Frustrating spins 1/2 on a centred wheel with 7 spokes

All 8 sites have spin s = 1/2. H = Σ J Sᵢ·Sⱼ over 14 bonds:
J = 4 on 1–8, 2–8, 3–8, 4–8, 5–8, 6–8, 7–8
J = −1 on 1–2, 1–7, 2–3, 3–4
J = x on 4–5, 5–6, 6–7
As x rises from 0, bound the first point x* at which the ground state's total spin changes.

Bounds are rounded outwards (lower ones down, upper ones up), and the intercepts and slopes of the states' lines are rounded up. Percentages come from the printed bounds.

Write H = A + xB. For x ≤ 0, Lieb–Mattis applies to the sublattices {1…7} and {8}, of spins 7×1/2 = 7/2 and 1/2, so S = 3. Let E be the lowest energy with S = 3, and F that of the other 4 sectors. Certified diagonalization (<0.1 s) gives, at x = 0:
S | multiplets | energy ≥ | slope ⟨B⟩ ≤
0 | 14 | −3.810 | 0.020
1 | 28 | −6.001 | −0.449
2 | 20 | −8.001 | −0.750
3 | 7 | −10.001 | 0.751
4 | 1 | 5.999 | 0.751

Split B into solvable pieces, with S(…) summing spins:
  0.5 S₅·S(4,6) ≥ −0.5×(1/2)×(1 + 1) = −0.5; likewise S₆·S(5,7)
  0.5 S₄·S₅ ≥ −0.5×(1/2)×(1/2 + 1) = −0.375; likewise S₆·S₇
Pairs in several pieces get their full J: 2×0.5 = 1 on 4–5, 5–6 (and pairs equivalent by symmetry). So B ≥ −2×0.5 − 2×0.375 = −1.75. By Weyl, F ≥ −8.001 − 1.75x while E's state at x = 0 gives E ≤ −9.999 + 0.751x, so x* ≥ 1.998/2.501 ≥ 0.798.

E and F are concave, so they lie above their chords and below their states' lines ⟨A⟩ + x⟨B⟩. The spin holds while one of E's lines is under F's chords, and has changed once one of F's lines is under E's chords. A coarse scan first finds the spin changed at x = 1.5, so start there.
x = 1.5: E ≥ −8.876 with line −9.999 + 0.751x, and F ≥ −9.383 (S = 2) with line −7.96 − 0.948x.
  −9.999 + 0.751x minus F's chord is −1.998 at 0 and 0.5105 at 1.5, so x* ≥ 1.5×1.998/2.5085 ≥ 1.1947.
  −7.96 − 0.948x minus E's chord is 2.041 at 0 and −0.506 at 1.5, so x* ≤ 1.5×2.041/2.547 ≤ 1.2021.
x = 1.2: E ≥ −9.1001 with line −9.9999 + 0.7501x, and F ≥ −9.0984 (S = 2) with line −7.9645 − 0.9448x.
  [0, 1.2] is safe: at worst, at 1.2, −9.0997 < −9.0984.
  −9.9999 + 0.7501x minus F's chord is −0.00138 at 1.2 and 0.50825 at 1.5, so x* ≥ 1.2 + 0.3×0.00138/0.50963 ≥ 1.2008.
  −7.9645 − 0.9448x minus E's chord is 0.00184 at 1.2 and −0.5057 at 1.5, so x* ≤ 1.2 + 0.3×0.00184/0.50754 ≤ 1.2011.

So 1.2008 ≤ x* ≤ 1.2011. The width is 0.025% of the lower end, and Weyl's bound reached 66% of that end. To first order in x, S = 2 would cross at (−8.001 + 10.001)/(0.751 + 0.75) ≈ 1.33. Classical spins start to cant near 1.20. Further diagonalization finds a ground state with S = 2 at x = 1.21, 1.5, 2 and 3; S = 1 at x = 5 and 10.